Casimir bounds for a Heisenberg magnet on a graph of eight sites and ten bonds

Site i has spin sᵢ and spin vector Sᵢ (ħ = 1). Enclose the lowest eigenvalue E₀ of
  (a) H = −S₁·S₂ + 2S₁·S₃ − S₂·S₄ + S₃·S₄ + S₃·S₅ − S₄·S₆ + S₄·S₇ + S₅·S₇ − S₆·S₈ + 2S₇·S₈, with all spins 1/2
  (b) H = S₁·S₂ + S₁·S₃ + 2S₂·S₄ + S₃·S₄ + S₃·S₅ + 2S₄·S₆ + S₄·S₇ + S₅·S₇ + S₆·S₈ + S₇·S₈, with all spins 1/2

Bounds are rounded outwards (lower ones down, upper ones up). Percentages come from the rounded numbers as printed.

(a) Giving each term its own lowest eigenvalue, E₀ ≥ −7. Larger blocks can do better, and the addition of angular momenta solves some of them.

If the spins of two groups of sites add up to p ≥ q, the scalar product of their spin vectors is at least −q(p + 1). Allowing stars (a site with some of its neighbours), write H as the sum of the left sides in
  −S₁·S₂ ≥ −1/4
  −S₂·S₄ ≥ −1/4
  −S₄·S₆ ≥ −1/4
  −S₆·S₈ ≥ −1/4
  S₁·S₃ ≥ −(1/2)·(3/2) = −3/4
  S₇·S₈ ≥ −3/4
  S₃·(S₁ + S₄ + S₅) ≥ −(1/2)·(5/2) = −5/4
  S₇·(S₄ + S₅ + S₈) ≥ −5/4
The shared terms add up: 1 + 1 = 2 for S₁·S₃, S₇·S₈. So E₀ ≥ −5. Allowing bipartite blocks (two groups with every bond between them) gains nothing.

For an upper bound, take the state with
  S₄ + S₅ + S₈ (spin 3/2) and S₇ coupled to spin 1 up, with scalar product −5/4 and ⟨S₄ᶻ⟩ = ⟨S₅ᶻ⟩ = ⟨S₈ᶻ⟩ = 5/12, ⟨S₇ᶻ⟩ = −1/4
  the singlet S₁·S₃ = −3/4
  S₂ᶻ = S₆ᶻ = 1/2
In a group of sites at its largest spin p, Sᵢ acts as sᵢ/p times the group's spin, and an inner bond gives sᵢsⱼ. The moments follow from a rule: if spins p and q are coupled to total spin S with Sᶻ = S, the first has the mean z component [S(S+1) + p(p+1) − q(q+1)]/(2S + 2). A bond between separate factors of the state gives ⟨Sᵢᶻ⟩⟨Sⱼᶻ⟩. This gives ⟨H⟩ = 2·(−3/4) − (1/2)·(5/12) − (5/12)·(1/2) − 5/12 − 5/12 − (1/2)·(5/12) + 2·(−5/12) = −91/24 ≤ −3.7916.

Hence −5 ≤ E₀ ≤ −3.7916, a gap of 32% of the trial energy's depth below the spectrum's mean (at 0). Numerically (uncertified) E₀ ≈ −4.3409, so the lower bound has 55% of the slack.

(b) Term by term, E₀ ≥ −9.

Allowing stars, write H as the sum of the left sides in
  S₂·(S₁ + S₄) ≥ −(1/2)·2 = −1
  S₃·(S₁ + S₅) ≥ −1
  S₄·(S₂ + S₃ + S₆ + S₇) ≥ −(1/2)·3 = −3/2
  S₆·(S₄ + S₈) ≥ −1
  S₇·(S₅ + S₈) ≥ −1
Here 1 + 1 = 2 for S₂·S₄, S₄·S₆. So E₀ ≥ −11/2 = −5.5. Allowing bipartite blocks gains nothing.

For an upper bound, take 3a + 5b + 5c − 2d, where a = (1,2)(3,4)(5,7)(6,8), b = (1,2)(3,5)(4,6)(7,8), c = (1,3)(2,4)(5,7)(6,8), d = (1,3)(2,8)(4,7)(5,6) are products of singlets (↑↓ − ↓↑)/√2. Between two of them, Sᵢ·Sⱼ is −3/4 or 3/4 times the overlap if their bonds link i to j in an odd or even number of steps, and otherwise 0. So
  ⟨a|H|a⟩ = (3/4)(−1 − 1 − 1 − 1) = −3
  ⟨a|b⟩ = 1/4, ⟨a|H|b⟩ = (3/16)(−1 − 1 − 1 − 2 − 1 − 1 − 1 − 1) = −27/16
  ⟨a|c⟩ = 1/2, ⟨a|H|c⟩ = (3/8)(−1 − 1 − 2 − 1 − 1 − 1) = −21/8
  ⟨a|d⟩ = −1/8, ⟨a|H|d⟩ = (−3/32)(−1 − 1 − 2 − 1 − 1 − 2 − 1 − 1 − 1 − 1) = 9/8
  ⟨b|H|b⟩ = (3/4)(−1 − 1 − 2 − 1) = −15/4
  ⟨b|c⟩ = 1/8, ⟨b|H|c⟩ = (3/32)(−1 − 1 − 2 − 1 − 1 − 2 − 1 − 1 − 1 − 1) = −9/8
  ⟨b|d⟩ = −1/8, ⟨b|H|d⟩ = (−3/32)(−1 − 1 − 2 − 1 − 1 − 2 − 1 − 1 − 1 − 1) = 9/8
  ⟨c|H|c⟩ = (3/4)(−1 − 2 − 1 − 1) = −15/4
  ⟨c|d⟩ = −1/4, ⟨c|H|d⟩ = (−3/16)(−1 − 2 − 2 − 1 − 1 − 1 − 1) = 27/16
  ⟨d|H|d⟩ = (3/4)(−1 − 1) = −3/2
and ⟨H⟩ = [9·(−3) + 30·(−27/16) + 30·(−21/8) − 12·(9/8) + 25·(−15/4) + 50·(−9/8) − 20·(9/8) + 25·(−15/4) − 20·(27/16) + 4·(−3/2)]/[9 + 30·(1/4) + 30·(1/2) − 12·(−1/8) + 25 + 50·(1/8) − 20·(−1/8) + 25 − 20·(−1/4) + 4] = −3807/806 ≤ −4.7233.

Hence −5.5 ≤ E₀ ≤ −4.7233, a gap of 16% of the trial energy's depth below the spectrum's mean (at 0). Numerically E₀ ≈ −5.0040, so the lower bound has 64% of the slack.